Ising model on the two-sublattice honeycomb lattice, with J₁, J₂ and J₄

The infinite two-sublattice honeycomb lattice consists of the integer points (x, y) with x − y ≡ 1 (type A) or 2 (type B) mod 3, with metric R² = x² + xy + y². Each site has a spin σ = ±1, and H = Σ J σᵢσⱼ, counting each pair once, with couplings labelled by symmetry class.

class | R² | example | pairs per site
1 | 1 | (1,0) to (0,1), A–B | 3/2
2 | 3 | (1,0) to (0,2), A–A | 3/2
4 | 7 | (−2,0) to (0,1), A–B | 3

Bound the ground-state energy per site, E₀, for (J₁, J₂, J₄) = (5, 4, 1), (−3, −1, 1), (−3, 1, 1), (6, 1, −2) and (2, −1, −1).

With spatial averages C = ⟨σᵢσⱼ⟩, the energy per site is E = (3/2)J₁C₁ + (3/2)J₂C₂ + 3J₄C₄. An inequality that holds in every state of a small cluster can be averaged over all the cluster's symmetry images. That makes it a linear constraint on these moments in any configuration, periodic or not. Below, a, b, c, … are the values on a cluster's sites, in order, and brackets give the classes of their pairs. Each step adds a constraint that the last optimum violates, and minimizes E again. The steps were picked from a wider search, with the final certificate known.

For (5, 4, 1), E = (15/2)C₁ + 6C₂ + 3C₄. Term by term, E ≥ −33/2 at the moments (C₁, C₂, C₄) = (−1, −1, −1).
On the triangle a (1,0), b (0,1), c (0,2) [ab, bc in class 1; ac in 2], ⟨(a+b+c)²⟩ = 3 + 4C₁ + 2C₂ ≥ 1, as the sum is odd, so L₁ = 1 + 2C₁ + C₂ ≥ 0. It was −2 at the last optimum; now linear programming gives E ≥ −9 at (0, −1, −1).
On the triangle a (1,0), b (3,1), c (0,2) [ac in 2; ab, bc in 4], (a+b+c)² ≥ 1 gives L₂ = 1 + C₂ + 2C₄ ≥ 0. It was −2; now E ≥ −6 at (0, −1, 0).
On (1,0), (−1,1), (0,2) [all pairs in class 2], (a+b+c)² ≥ 1 gives L₃ = 1 + 3C₂ ≥ 0. It was −2; now E ≥ −11/2 at (−1/3, −1/3, −1/3).
The certificate is E + 11/2 = (15/4)L₁ + (3/2)L₂ + (1/4)L₃, in which no term is negative. From above, a search of periodic cells suggests σ = −1 only where x + y ≡ 0 mod 2 (4-site cell). Per cell 4 of 6, 4 of 6 and 8 of 12 pairs are antiparallel, which matches the optimum, so E₀ = −11/2.
Relative to the ordering energy (a uniformly random configuration’s energy minus this one’s), 11/2, the gap went 200%, 64%, 9.1%, 0, and dropping one constraint reopens it to 91% (L₁), 36% (L₂) or 9.1% (L₃). For general couplings the multipliers are 3J₁/4 on L₁, 3J₄/2 on L₂ and (2J₂ − J₁ − 2J₄)/4 on L₃. Varying J₄ alone, the proof holds for 0 ≤ J₄ ≤ 3/2. Above 3/2 the structure is beaten by σ = −1 on type A and σ = +1 on type B, with moments (−1, 1, −1).

For (−3, −1, 1), E = −(9/2)C₁ − (3/2)C₂ + 3C₄. With L₁ to L₃, E ≥ −9 at (1, 1, −1).
On (0,−1), (1,0), (2,0) [bc in 1; ab in 2; ac in 4], (a−b+c)² ≥ 1 gives L₄ = 1 − C₁ − C₂ + C₄ ≥ 0. It was −2; now E ≥ −5 at (1, −1/3, −1/3).
On the sites of L₁, (a−b+c)² ≥ 1 gives L₅ = 1 − 2C₁ + C₂ ≥ 0. It was −4/3; now E ≥ −15/4 at (1/2, 0, −1/2).
On a (2,−2), b (0,−1), c (1,−1), d (−1,0), e (1,0), f (2,0), g (−1,1), k (0,1), l (0,2), add these lines, whose means follow the arrows:
  −2(ac + bd + ce + dg + ef + ek + kl) − 3(bc + gk) → −20C₁
  4bg + 2(ab + gl) − 2(ae + el) → 4C₂
  4(bf + fg) + 2(ad + ak + cl + dl) → 16C₄
  cd + dk − (cf + fk) → 0, in a further class 2′, with R² = 3
  2(af + fl) − (bk + cg) − 2de → 0, in a further class 3, with R² = 4
Over 2⁹ states the least sum is −16, so L₆ = 4 − 5C₁ + C₂ + 4C₄ ≥ 0. It was −1/2; now E ≥ −11/3 at (5/9, 1/9, −1/3).
The certificate is E + 11/3 = (7/3)L₄ + (2/3)L₅ + (1/6)L₆. Take σ = −1 only where x + y ≡ 0, 1, 2 mod 6 (12-site cell). Per cell 4 of 18, 8 of 18 and 24 of 36 pairs are antiparallel, which matches the optimum, so E₀ = −11/3.
Relative to the ordering energy, 11/3, the gap went 145%, 36%, 2.3%, 0, and dropping one constraint reopens it to 64% (L₄), 15% (L₅) or 2.3% (L₆). As C₂ = 1/9 − (8/9)L₄ − (1/9)L₅ + (2/9)L₆, any configuration within ε of E₀ has 1/9 − (8/21)ε ≤ C₂ ≤ 1/9 + (4/3)ε.

For (−3, 1, 1), E = −(9/2)C₁ + (3/2)C₂ + 3C₄. With L₁ to L₆, E ≥ −24/7 at (3/7, −1/7, −3/7).
The certificate is E + 24/7 = (3/14)L₂ + (9/14)L₅ + (9/14)L₆. Take σ = −1 only where 4x − y ≡ 1, 2, 5, 7, 10, 11 mod 21 (14-site √7×√7 cell). Per cell 6 of 21, 12 of 21 and 30 of 42 pairs are antiparallel, which matches the optimum, so E₀ = −24/7.
Relative to the ordering energy, 24/7, dropping one constraint reopens the gap to 2.1% (L₂), 17% (L₅) or 9.4% (L₆). The simpler choice of σ = −1 only where x + y ≡ 0, 1, 2 mod 6 (12-site cell) has moments (5/9, 1/9, −1/3), so the certificate's nonzero term is L₂ = 4/9, and it lies (3/14)·(4/9) = 2/21 above the lower bound.

For (6, 1, −2), E = 9C₁ + (3/2)C₂ − 6C₄. With L₁ to L₆, E ≥ −27/2 at (−1, 1, 1).
On the sites of L₄, (b+c−a)² ≥ 1 gives L₇ = 1 + C₁ − C₂ − C₄ ≥ 0. It was −2; now E ≥ −19/2 at (−1/3, −1/3, 1).
On the sites of L₂, (a−b+c)² ≥ 1 gives L₈ = 1 + C₂ − 2C₄ ≥ 0. It was −4/3; now E ≥ −15/2 at (−1/2, 0, 1/2).
On the sites of L₆, add:
  3(bc + gk) + 2(ac + bd + ce + dg + ef + ek + kl) → 20C₁
  4bg + 2(ab + gl) − 2(ae + el) → 4C₂
  −2(ad + ak + cl + dl) − 4(bf + fg) → −16C₄
  cd + dk − (cf + fk) → 0, in class 2′
  2de + bk + cg − 2(af + fl) → 0, in class 3
Over 2⁹ states the least sum is −16, so L₉ = 4 + 5C₁ + C₂ − 4C₄ ≥ 0. It was −1/2; now E ≥ −41/6 at (−5/9, 1/9, 1/3).
The certificate is E + 41/6 = (5/6)L₁ + (2/3)L₇ + (4/3)L₉. Take σ = −1 only at (0,−1), (1,0), (2,0), (−1,1), (1,2), (0,4), with periods (3,−3), (3,3) (12-site cell). Per cell 14 of 18, 8 of 18 and 12 of 36 pairs are antiparallel, which matches the optimum, so E₀ = −41/6.
Relative to the ordering energy, 41/6, the gap went 98%, 39%, 9.8%, 0, and dropping one constraint reopens it to 9.8% (L₁), 9.8% (L₇) or 9.8% (L₉). For general couplings the multipliers are (5J₁ − J₂ + 12J₄)/6 on L₁, (2J₁ − 4J₂ + 3J₄)/3 on L₇ and (2J₂ − J₁ − 6J₄)/6 on L₉. Varying J₄ alone, the proof holds for −29/12 ≤ J₄ ≤ −2/3. Above −2/3 the structure is beaten by σ = −1 on type A and σ = +1 on type B, with moments (−1, 1, −1).

For (2, −1, −1), E = 3C₁ − (3/2)C₂ − 3C₄. With L₁ to L₉, E ≥ −75/26 at (−5/13, 1/13, 7/13).
On a (0,−1), b (1,−1), c (−1,0), d (1,0), e (2,0), f (−1,1), g (2,1), k (−2,2), l (0,2), m (1,2), o (−2,3), p (−1,3), add:
  ab + ac + bd + cf + de + eg + fk + gm + ko + lm + lp + op → 12C₁
  −(df + dl + fl) → −3C₂
  −(ae + ak + bg + bl + cl + co + dk + dp + ef + fm + gp + mo) → −12C₄
  bc + em + kp − (be + ck + mp) → 0, in class 2′
Over 2¹² states the least sum is −11, so L₁₀ = 11 + 12C₁ − 3C₂ − 12C₄ ≥ 0. It was −4/13; now E ≥ −17/6 at (−5/9, 1/9, 1/3).
The certificate is E + 17/6 = L₇ + (1/6)L₁₀. Take σ = −1 only where x − y ≡ 1, 5 mod 9 (6-site cell). Per cell 6 of 9, 4 of 9 and 4 of 18 pairs are antiparallel, and the moments are (−1/3, 1/9, 5/9), so E₀ = −17/6.
Relative to the ordering energy, 17/6, the gap went 1.8%, 0, and dropping one constraint reopens it to 24% (L₇) or 1.8% (L₁₀). The simpler choice of σ = −1 on type A and σ = +1 on type B has moments (−1, 1, −1), so the certificate's nonzero term is L₁₀ = 8, and it lies (1/6)·8 = 4/3 above the lower bound.

The searches whose results were kept took 1 s.